Closing an energy window from both sides: 5 electrons in 7 orbitals of HS···H···SH with H1 1.37 Å from S2 and 2.03 Å from S4

The reacting complex HS···H···SH, with H1 1.37 Å from S2 and 2.03 Å from S4, in a straight line. It lies in the xy plane. We keep 5 electrons in 7 localized ROHF/def2-SVP orbitals of the doublet, and freeze the other 30. Filled in the mean field: 1 = σ(H1–S2), 2 = pz(S4). Half filled: 3 = p(S4). Empty: 4 = σ*(H1–S2), 5 = outer pz(S4), 6 = outer dz²(S4), 7 = outer dyz(S4). Outer orbitals lie beyond the valence shells.

H = Σ h_pq E_pq + ½ Σ (pq|rs)(E_pq E_rs − δ_qr E_ps), where E_pq = a_p†a_q + b_p†b_q, and a and b annihilate up and down electrons. Our bounds are for this finite model, defined by these rounded integrals, with h_pq = h_qp, (pq|rs) = (qp|rs) = (rs|pq) and all others zero. Repulsion integrals under 8 were replaced by their mean field. All energies are in millihartree.
h11 = −1975, h22 = −1695, h33 = −1725, h44 = −1219, h55 = −706, h66 = −907, h77 = −904, h13 = 70, h14 = −177, h16 = −36, h25 = 201, h27 = 68, h34 = −39, h36 = −69, h46 = 58, h57 = 4
(11|11) = 610, (11|22) = 212, (11|33) = 250, (11|44) = 538, (11|55) = 210, (11|66) = 242, (11|77) = 230, (22|22) = 473, (22|33) = 412, (22|44) = 217, (22|55) = 446, (22|66) = 480, (22|77) = 489, (33|33) = 454, (33|44) = 254, (33|55) = 396, (33|66) = 446, (33|77) = 479, (44|44) = 526, (44|55) = 214, (44|66) = 245, (44|77) = 237, (55|55) = 439, (55|66) = 448, (55|77) = 458, (66|66) = 516, (66|77) = 505, (77|77) = 566
(13|13) = 23, (14|14) = 131, (16|16) = 9, (23|23) = 26, (25|25) = 81, (26|26) = 95, (27|27) = 81, (34|34) = 22, (35|35) = 10, (36|36) = 50, (37|37) = 79, (56|56) = 26, (57|57) = 27, (67|67) = 17
(11|13) = 52, (11|14) = 67, (11|16) = 36, (11|25) = −9, (11|27) = −34, (11|34) = −39, (11|36) = 40, (11|46) = 19, (22|13) = −40, (22|14) = 32, (22|25) = −97, (22|34) = 49, (22|46) = −16, (33|13) = −42, (33|14) = 37, (33|25) = −86, (33|34) = 50, (33|46) = −12, (44|13) = 36, (44|14) = 76, (44|16) = 22, (44|25) = −15, (44|27) = −33, (44|34) = −36, (44|36) = 36, (44|46) = 17, (55|13) = −37, (55|14) = 31, (55|25) = −98, (55|34) = 47, (55|46) = −14, (66|13) = −42, (66|14) = 40, (66|25) = −107, (66|34) = 52, (66|46) = −16, (77|13) = −50, (77|14) = 39, (77|16) = −9, (77|25) = −115, (77|34) = 60, (77|46) = −16
(13|14) = −19, (13|16) = 10, (13|25) = 12, (13|34) = −16, (14|27) = −12, (14|34) = 13, (14|36) = 14, (17|26) = −8, (17|37) = −12, (24|26) = −8, (25|34) = −19, (26|37) = 53, (26|47) = 12, (26|56) = −29, (27|36) = −29, (27|57) = −35, (36|46) = 9, (36|57) = 13, (37|45) = 8, (37|47) = 17, (37|56) = −16

We want a narrow window on the energy E of the lowest doublet. Is the lower bound or the trial state more at fault? The variational 2-RDM (two-electron reduced density matrix) lower bound, or bootstrap, is a semidefinite program. Its unknowns are the one- and two-body moments (expectation values), and it minimizes ⟨H⟩ under conditions that the true state meets. The moments that it finds, the minimizer, need not be those of any state. They can be taken real, and averaged over spin rotations and the changes of orbitals' signs that leave H unchanged. For an open shell, averaging over rotations makes the program smaller but the bound weaker. We start with the sum rules ⟨N⟩ = 5, ⟨E_pq N⟩ = 5⟨E_pq⟩ and ⟨S²⟩ = ¾, and with ⟨O†O⟩ ≥ 0 for every O that removes two electrons (the P condition), adds two (Q) or moves one (G). At each step we try further conditions, going on to larger ones, up to a limit, if none gains much. We shortlist them by their results, and from that list keep the cheapest that gains at least half as much as the best. We then try some larger trial states, and take the smallest that would gain more than that condition did. As if full CI were out of reach, we allow at most 416 coefficients.

For orbital 1, say, α1 = a1†a1, β1 = b1†b1, α1′ = 1 − α1, n1 = E11, m1 = 2 − n1, q1 = n1 − 1, S1 is its spin, and z1, s1 and d1 project on zero, single and double occupation. A configuration lists the number of electrons in each orbital. The upper bound comes from a cheap configuration-interaction (CI) trial state, here CI in the configurations 2210000, 0212000, 2100011, 2010020, 2010002, 2010200, 1211000 and 2101100, at −5888.115. Its main configurations, with their weights rounded down, are 2210000 98.2%, 0212000 0.77%, 2010020 0.24%, 2100011 0.24%, 2010002 0.17%, 2010200 0.15%. We start from the minimizer's likeliest configuration, and add others, now and later, in order of their gains in perturbation theory. Numbers are computed in floating point unless they are called proved. Proved bounds are rounded outwards. Unproved energies and gains can be off by 1 in their last digit, as we round them so that they add up. Working uses the printed numbers, an expectation value given without working uses the unrounded moments, and a 0 may be a small number rounded.

Step 1. P, Q and G give −5894.086, which leaves a gap of 5.971. We show a few of the moments, rounded, in units of 10⁻⁴. We mostly pick ones that differ a lot from the trial state's, or that a test below depends on.
moment | meaning | trial state | minimizer
d7 | outer dyz(S4) doubly occupied | 17 | 37
m2 | holes in pz(S4) | 142 | 1383
q3 | excess electrons in p(S4) | −27 | 1181
s3 | p(S4) singly occupied | 9973 | 8800
S2·S7 | spin correlation of pz(S4) and outer dyz(S4) | −8 | −16
E73² | a pair from p(S4) to outer dyz(S4) | 0 | −209
E72E63 | electrons from pz(S4) to outer dyz(S4) and from p(S4) to outer dz²(S4) | 532 | 675
Against the trial state, the minimizer changes the terms of H that move no electrons by +8.09. Among the others, it saves most on moving two electrons from pz(S4) and p(S4) to outer dz²(S4) and outer dyz(S4) (−2.29), then a pair from p(S4) to outer dyz(S4) (−1.65), then a pair from σ(H1–S2) to σ*(H1–S2) (−1.25).

Erdahl's T1 condition is ⟨O†O + OO†⟩ ≥ 0 for any sum O of products of three annihilators. The three-body terms cancel. T2 is like T1, but for products of a creator followed by two annihilators. The negative eigenvalues of the whole T1 matrix, over spin orbitals, add up to −752 in those units, with most weight on products of the orbitals 124 (15%), 236 (9%), 134 (8%) and 336 (7%). Those of T2 add up to −3043, led by 3†14 (7%), 4†34 (6%), 1†13 (4%) and 4†14 (3%).

To find the numbered tests, we scan thousands of simple inequalities at the minimizer, and pick a few that it breaks, favouring short ones with a large estimated gain.

(1) W = 2 S2·S7 + S3·S7 vanishes unless outer dyz(S4) has an unpaired electron. If only orbital 2 has one too, W ≥ −3/2, and if only 3 has, W ≥ −¾. If both have, W is ¾ in the quartet and −¾ ± ½√3 in the doublets. So, rounding down, W ≥ −(13/8) s7.
⟨(13/8) s7 + 2 S2·S7 + S3·S7⟩ = (13/8)(2) + 2(−16) + (−11) ≈ −40, which is impossible. The trial state gives 23.1. Mixing in 40/63.1 ≈ 63% of the trial state would repair it, so alone it can close at most that much of the gap.

(2) An odd number of electrons in pz(S4) leaves a net spin. With Y = m2 − 1 and T = S2 + 2 S7, Y + 2Tz is odd, so its square is at least 1, and averaging over rotations gives 3Y² + 4T² ≥ 3.
⟨Y²⟩ = ⟨1 − m2 + 2 z2⟩ = 10000 − 1383 + 2(61) = 8739
⟨T²⟩ = ⟨¾ s2 + 3 s7 + 4 S2·S7⟩ = ¾(1261) + 3(2) + 4(−16) ≈ 888
⟨3Y² + 4T² − 3⟩ = 3(8739) + 4(888) − 30000 = −231, which is impossible. The trial state gives 160.

Braces limit O to some orbitals. Three sets in braces give the orbitals for each of O's three factors. Doublet or quartet limits O to that spin. We can ask that a few orbitals have a positive reduced density matrix, with only the electron numbers and spins that the other orbitals can complete. Its higher moments are new unknowns, shared with any other condition on those orbitals.
A condition's cost is its number of Lagrange multipliers: one for an equation or inequality, and r(r + 1)/2 for each spin block with r rows, which makes 3724 for P, Q and G. Its least eigenvalue is that of its matrix at the current minimizer, in the moments' units, with a row for each distinct product of operators. Its gain is the rise in the bound when we add it and solve again. A density matrix has a row for each allowed state. Higher moments are chosen to make the least eigenvalue as large as possible, even where kept conditions share them.
To search for good orbitals for a type of condition, we estimate the gains of many choices, solve with up to three of the most promising, and list the best. Other candidates may just take the orbitals of a numbered test. In all we solve with 12 conditions, and list 7.
condition | cost | least eigenvalue | gain
(1) alone | 1 | – | 0.320
density matrix of {2,7} | 15 | −2.5 | 0.190
T1 on {1,3,4} | 37 | −12 | 0.185
T2 on {2,7} | 39 | −9.9 | 0.190
(2) for every choice of orbitals | 42 | – | 0.471
T1 on {3}{1,2,3}{4,6,7} | 141 | −32 | 0.287
quartet T2 on {3,6,7}†{2,4,6,7}{3,4,6,7} | 465 | −21 | 0.928
We keep (2) for every choice of orbitals, and the gap falls to 5.500.

We can also lower the upper bound. The trial state has 11 coefficients, one for each spin-adapted configuration, and we try some with more.
trial state | coefficients | fall in energy
the same CI with 0221000 and 1111001 added | 17 | 0.676
the same CI with 0221000, 1111001, 1202000, 2011010, 1201010, 1120100, 1110011 and 0102011 added | 31 | 1.512
CI with at most one singly occupied orbital | 105 | −4.772
multireference CISD (up to two electrons moved from 2210000, 0212000 or 2010020) | 296 | 1.904
We move to the same CI with 0221000 and 1111001 added, at −5888.791, and the gap falls to 4.824.

Step 2.
moment | meaning | trial state | minimizer
q3 | excess electrons in p(S4) | −23 | 795
s3 | p(S4) singly occupied | 9970 | 9146
S2·S3 | spin correlation of pz(S4) and p(S4) | 0 | 53
S3·S6 | spin correlation of p(S4) and outer dz²(S4) | 0 | −18
E62E73 | electrons from pz(S4) to outer dz²(S4) and from p(S4) to outer dyz(S4) | −649 | −830

The negative eigenvalues of T1 add up to −499, led by 134 (15%), 124 (12%), 236 (11%) and 237 (10%). Those of T2 add up to −2225, led by 3†14 (6%), 4†34 (5%), 1†13 (5%) and 4†14 (4%).

(3) While p(S4) holds one electron, the other orbitals have spin 0 or 1, to make ½ in all. Then S3·S = ½(S² + S3² − (S − S3)²) is ¾ or −¼. So S3·S ≤ ¾ s3.
⟨S3·S⟩ = ⟨¾ s3 + S1·S3 + S2·S3 + S3·S4 + S3·S5 + S3·S6 + S3·S7⟩ = ¾(9146) + (−4) + 53 + (−4) + 4 + (−18) + (−11) = 6879.5
⟨¾ s3 − S3·S⟩ = ¾(9146) − 6879.5 = −20, which is impossible. The trial state gives 9.9.

(4) The spin of outer dz²(S4) can't pair fully with pz(S4) and p(S4) at once. They have spin j ≤ 1, and its product with a spin ½ is at least −(j + 1)/2. So S6·(S2 + S3) ≥ −s6.
⟨s6 + S2·S6 + S3·S6⟩ = 33 + (−25) + (−18) = −10, which is impossible. The trial state gives 8.9.

We solve with 12 conditions, and list 8.
condition | cost | least eigenvalue | gain
(3) for every choice of orbitals | 7 | – | 0.059
density matrix of {2,3,6} | 104 | −1.3 | 0.200
(4) for every choice of orbitals | 105 | – | 0.109
T1 on {3}{2,3,6}{2,4,7} | 120 | −23 | 0.128
density matrices of {1,3,4}, {2,6,7} and {4,6,7} | 312 | −3.0 | 1.344
quartet T2 on {3,6,7}†{2,4,6,7}{3,4,6,7} | 465 | −15 | 0.666
density matrix of {1,3,4,6} | 847 | −1.2 | 1.520
quartet T2 on {3,6,7}†{1,3,4,6,7}{2,3,4,6,7} | 1035 | −17 | 0.740
We keep the density matrices of {1,3,4}, {2,6,7} and {4,6,7}, and the gap falls to 3.480.

trial state | coefficients | fall in energy
the same CI with 1202000, 2011010, 1201010 and 1120100 added | 24 | 0.671
CISD (up to two electrons moved from 2210000) | 141 | 0.954
multireference CISD (up to two electrons moved from 2210000 or 0212000) | 221 | 1.198
CI with at most three singly occupied orbitals | 385 | 0.944
The condition gained more, so the trial state stays.

Step 3. The unit is now 10⁻⁵.
moment | meaning | trial state | minimizer
d7 | outer dyz(S4) doubly occupied | 170 | 280
q3 | excess electrons in p(S4) | −229 | 4744
s3 | p(S4) singly occupied | 99699 | 94633
S3·S7 | spin correlation of p(S4) and outer dyz(S4) | 0 | −86
E62E73 | electrons from pz(S4) to outer dz²(S4) and from p(S4) to outer dyz(S4) | −6492 | −7871
Against the trial state, the minimizer changes the terms of H that move no electrons by +5.32. Among the others, it saves most on moving two electrons from pz(S4) and p(S4) to outer dz²(S4) and outer dyz(S4) (−1.59), then two electrons from σ(H1–S2) and p(S4) to σ*(H1–S2) and outer dz²(S4) (−0.75), then a pair from p(S4) to outer dyz(S4) (−0.68).

The negative eigenvalues of T1 add up to −3550, led by 236 (15%), 237 (13%), 134 (11%) and 124 (10%). Those of T2 add up to −15161, led by 3†14 (5%), 7†27 (4%), 1†13 (4%) and 7†14 (3%).

(5) This tests the amplitude for moving two electrons from pz(S4) and p(S4) to outer dz²(S4) and outer dyz(S4) with the T2 operators u = b7†a2a7, v = b6†a3a7 and w = b3†a6a7, writing (u,v) for ⟨u†v + vu†⟩.
(u,u) = ⟨α2α7β7′ + α2′α7′β7⟩ = ⟨½ n7 − d7 + ⅔ S2·S7⟩ = ½(674) − 280 + ⅔(−61) ≈ 16.3
(v,v) = ⟨α3β6′α7 + α3′β6α7′⟩ = ⟨¼ n6 + ¼ n7 − ¼ q3n6 + ¼ q3n7 − ¼ n6n7 + ⅓ S3·S6 + ⅓ S3·S7 + ⅓ S6·S7⟩ = ¼(946) + ¼(674) − ¼(−317) + ¼(−454) − ¼(376) + ⅓(−60) + ⅓(−86) + ⅓(22) ≈ 235
(w,w) = ⟨β3′α6α7 + β3α6′α7′⟩ = ⟨½ + ½ q3 − ¼ n6 − ¼ n7 − ¼ q3n6 − ¼ q3n7 + ¼ n6n7 + ⅓ S3·S6 + ⅓ S3·S7 + ⅓ S6·S7⟩ = 50000 + ½(4744) − ¼(946) − ¼(674) − ¼(−317) − ¼(−454) + ¼(376) + ⅓(−60) + ⅓(−86) + ⅓(22) ≈ 52212
(u,v) = ⟨−a3†b7†b6a2⟩ = ⟨−⅓ E32E76 − ⅙ E72E36⟩ = −⅓(−178) − ⅙(−221) ≈ 96
(u,w) = ⟨−a6†b7†b3a2⟩ = ⟨−⅓ E62E73 − ⅙ E72E63⟩ = −⅓(−7871) − ⅙(5515) = 1704.5
(v,w) = ⟨−a6†b6†b3a3⟩ = ⟨−½ E63²⟩ = −½(−748) = 374
For O = 20u − 6v − w, (O,O) = 400(16.3) + 36(235) + 52212 − 240(96) − 40(1704.5) + 12(374) = −19540, which is impossible. The trial state gives 22881. So alone it can close at most 19540/42421 ≈ 46% of the gap.

(6) The spin of outer dyz(S4) can't pair fully with pz(S4) and p(S4) at once. They have spin j ≤ 1. So S7·(S2 + S3) ≥ −s7.
⟨s7 + S2·S7 + S3·S7⟩ = 114 + (−61) + (−86) = −33, which is impossible. The trial state gives 164. So alone it can close at most 33/197 ≈ 17% of the gap.

We solve with 15 conditions, and list 9.
condition | cost | least eigenvalue | gain
(6) alone | 1 | – | 0.010
(5) alone | 1 | – | 0.063
(5) with any coefficients | 6 | −63 | 0.153
density matrix of {2,3,7} | 104 | −12 | 0.155
T1 on {2,3,4,6} | 220 | −223 | 0.112
T2 on {2,4,6} | 423 | −91 | 0.098
density matrix of {2,3,6,7} | 847 | −8.1 | 0.775
density matrix of {1,3,4,6} | 847 | −8.9 | 0.647
T1 on {1,6,7}{3,4,7}{2,3,6,7} | 1299 | −245 | 0.235
We keep the density matrix of {2,3,6,7}, and the gap falls to 2.705.

trial state | coefficients | fall in energy
the same CI with 1202000 and 2011010 added | 20 | 0.387
CISD (up to two electrons moved from 2210000) | 141 | 0.954
multireference CISD (up to two electrons moved from 2210000 or 0212000) | 221 | 1.198
multireference CISD (up to two electrons moved from 2210000, 0212000 or 2010020) | 296 | 1.228
We move to CISD (up to two electrons moved from 2210000), at −5889.745, and the gap falls to 1.751.

Step 4. The unit is now 10⁻⁴.
moment | meaning | trial state | minimizer
d5 | outer pz(S4) doubly occupied | 16 | 17
m1m2 | holes in σ(H1–S2) times holes in pz(S4) | 3 | 119
m2n4 | holes in pz(S4) times electrons in σ*(H1–S2) | 6 | 119
S3·S5 | spin correlation of p(S4) and outer pz(S4) | 0 | 6
E41² | a pair from σ(H1–S2) to σ*(H1–S2) | −1758 | −1800

The negative eigenvalues of T1 add up to −179, led by 134 (17%), 146 (16%), 124 (14%) and 147 (9%). Those of T2 add up to −1271, led by 3†14 (5%), 1†13 (4%), 4†14 (4%) and 6†14 (3%).

(7) The spin of p(S4) can couple to outer pz(S4) only while that holds one electron, and S3·S5 is −¾ in a singlet and ¼ in a triplet. So S3·S5 ≤ ¼ s5.
⟨¼ s5 − S3·S5⟩ = ¼(9) − 6 = −3.75, which is impossible. The trial state gives 0.9.

We solve with 9 conditions, and list 5.
condition | cost | least eigenvalue | gain
(7) for every choice of orbitals | 42 | – | 0.005
density matrix of {1,3,4,6} | 847 | −0.80 | 0.418
T1 on {1,3,4,6,7} | 875 | −23 | 0.281
T1 on {1,4,7}{1,2,4,6}{2,3,4,6} | 1621 | −22 | 0.273
density matrices of {1,3,4,6} and {1,3,6,7} | 1694 | −0.80 | 0.541
We keep the density matrix of {1,3,4,6}, and the gap falls to 1.333.

trial state | coefficients | fall in energy
the same CI with 0102011, 0012020 and 0012002 added | 145 | 0.191
the same CI with 0102011, 0012020, 0012002, 0012200, 2000111, 1011020, 1011200 and 0111011 added | 157 | 0.270
multireference CISD (up to two electrons moved from 2210000 or 0212000) | 221 | 0.244
multireference CISD (up to two electrons moved from 2210000, 0212000 or 2010020) | 296 | 0.274
The condition gained more, so the trial state stays.

We stop here, at our limit of four steps.

T2′ extends T2 by letting each of its two squares add its own single annihilators, on any of the same orbitals, to O.
These four additions cost 2048. Leaving out each addition in turn would lose 0.000, 0.045, 0.546 and 0.418. So (2) for every choice of orbitals could now be dropped. For comparison, with the last trial state, P, Q and G would leave 2.538 with all of T1 at a cost of 6958, or 0.427 with all of T2′ at a cost of 74781.

For the member of the multiplet with Sz = S, which S₊ annihilates, instead of the average over rotations, P, Q and G alone would cost 10675 and leave an energy gap of 1.531.

For the conditions that we kept, the Lagrange multipliers write H as a constant plus terms with nonnegative expectation values (a sum-of-squares certificate, too long to print). Rounding them and the trial state, checking in exact arithmetic and rounding the result outwards proves −5891.078 ≤ E ≤ −5889.745.
Evaluating the certificate in the trial state shows where the remaining gap is, rounded so as to add up: 0.250 in P, 0.026 in Q, 0.515 in G, 0.048 in the density matrices of {1,3,4}, {2,6,7} and {4,6,7}, 0.186 in the density matrix of {2,3,6,7} and 0.308 in the density matrix of {1,3,4,6}. The other condition has under 0.001. Full CI, which is affordable here, gives −5890.049, so 0.304 of the gap is the trial state's own error.